A local average in the hard-core lattice gas on a two-dimensional net with coordination 2 and 4

The infinite net has sites A, B and C in each cell (x,y). The bonds are A–B, A–C, A–C(1,0), A–C(0,−1), B–C and their translates, where a bare letter means cell 0. Each site holds n = 0 or 1 particles. The Boltzmann weight has a factor (1 − nᵢnⱼ) for each bond and (2/3)^nᵢ for each site. Bound ⟨nᵢ⟩ on site C, averaged over the lattice's symmetries, in any periodic Gibbs state.

Bounds are rounded outwards (lower ones down, upper ones up), and the gaps between them come from the printed numbers.

Averaging over lattice symmetries keeps a state Gibbs. In a Gibbs state any finite set of free sites has Boltzmann probabilities given its boundary (the Dobrushin–Lanford–Ruelle equations), but the boundary's distribution is unknown. So any quantity's average lies between its least and greatest conditional mean, and terms that average to zero by symmetry may be added to it first. The tables give these conditional means, with one boundary state for each distinct row of means, and in each ⟨X⟩ is the wanted average. Boundary states that break an exclusion, or leave the free sites no allowed state, cannot occur and are left out.

Let site 0 = A be free, with the boundary 1 = B, 2 = C, 3 = C(1,0), 4 = C(0,−1). Take X = n₀ and Y = n₂. By symmetry ⟨X⟩ = ⟨Y⟩.
boundary | odds 0:1 | X | Y | X − (X − Y) | X − (2/7)(X − Y)
0000 | 3:2 | 2/5 | 0 | 0 | 2/7
0001 | 1:0 | 0 | 0 | 0 | 0
0100 | 1:0 | 0 | 1 | 1.000 | 2/7
X − (X − Y) is least at 0000 and 0001, so ⟨X⟩ ≥ 0. X − (2/7)(X − Y) is greatest at 0000 and 0100, so ⟨X⟩ ≤ 2/7.

Let sites 0 = A and 1 = B be free, with the boundary 2 = C, 3 = C(1,0), 4 = C(0,−1). Take X = n₀ and Y = (n₂ + n₃ + n₄)/3. By symmetry ⟨X⟩ = ⟨Y⟩.
boundary | odds 00:01:10 | X | Y | X − (6/13)(X − Y) | X − (2/9)(X − Y)
000 | 3:2:2 | 2/7 | 0 | 2/13 | 2/9
001 | 3:2:0 | 0 | 1/3 | 2/13 | 0.074
011 | 3:2:0 | 0 | 2/3 | 0.308 | 0.148
111 | 1:0:0 | 0 | 1 | 0.462 | 2/9
X − (6/13)(X − Y) is least at 000 and 001, so ⟨X⟩ ≥ 2/13. X − (2/9)(X − Y) is greatest at 000 and 111, so ⟨X⟩ ≤ 2/9.

Let sites 0 = A, 1 = B and 2 = C be free, with the boundary 3 = C(1,0), 4 = C(0,−1), 5 = A(−1,0), 6 = A(0,1). Take X = (n₀ + n₂)/2 and Y = (n₃ + n₄ + n₅ + n₆)/4. By symmetry ⟨X⟩ = ⟨Y⟩.
boundary | odds 000:001:010:100 | X | Y | X − (4/13)(X − Y) | X − (3/22)(X − Y)
0000 | 3:2:2:2 | 2/9 | 0 | 2/13 | 19/99
0001 | 3:0:2:2 | 1/7 | 1/4 | 0.176 | 0.157
0011 | 3:0:2:2 | 1/7 | 1/2 | 0.253 | 0.1916
0101 | 3:0:2:0 | 0 | 1/2 | 2/13 | 0.068
0111 | 3:0:2:0 | 0 | 3/4 | 0.231 | 0.102
1111 | 3:0:2:0 | 0 | 1 | 0.308 | 0.136
X − (4/13)(X − Y) is least at 0000 and 0101, so ⟨X⟩ ≥ 2/13. X − (3/22)(X − Y) is greatest at 0000, so ⟨X⟩ ≤ 19/99.

Using every such identity gives a linear program for the boundary states' probabilities. Each row below adds one set of free sites, which replaces any that it contains. Gaps are relative to |⟨nᵢ⟩|, which is 0.169 at the last row's midpoint.
region added | unknowns | ⟨nᵢ⟩ ≥ | ⟨nᵢ⟩ ≤ | gap | time
each single site | 11 | 0.127 | 0.223 | 57% | 0.01 s
A, B | 6 | 0.153 | 0.223 | 41% | <0.01 s
A, C | 20 | 0.153 | 0.192 | 23% | 0.01 s
C(0,−1), A | 41 | 0.153 | 0.178 | 15% | 0.02 s
A, B, C | 28 | 0.153 | 0.178 | 15% | <0.01 s
B(0,−1), C(0,−1), A | 31 | 0.153 | 0.175 | 13% | 0.02 s
B(0,−1), C(0,−1), A, B | 17 | 0.153 | 0.175 | 13% | 0.01 s
A, B, C, A(0,1), B(0,1) | 32 | 0.162 | 0.175 | 7.7% | 0.02 s
A, B, B(1,0), C(1,0), A(1,1), B(1,1) | 52 | 0.1668 | 0.1747 | 4.7% | 0.05 s
B(0,−1), C(0,−1), A, B, C, A(0,1), B(0,1) | 56 | 0.1669 | 0.1718 | 2.9% | 0.04 s

In row 10, the range is [0.0000, 0.2223] from one region and its own symmetries alone, [0.1592, 0.1737] with identities between single sites and [0.1669, 0.1718] with those between pairs. With the weight (2/3)^(nᵢ) changed to w^(nᵢ), row 10 gives [0.1317, 0.1333] at w = 1/3, [0.1531, 0.1564] at w = 1/2, [0.1748, 0.1809] at w = 4/5 and [0.1785, 0.1853] at w = 7/8.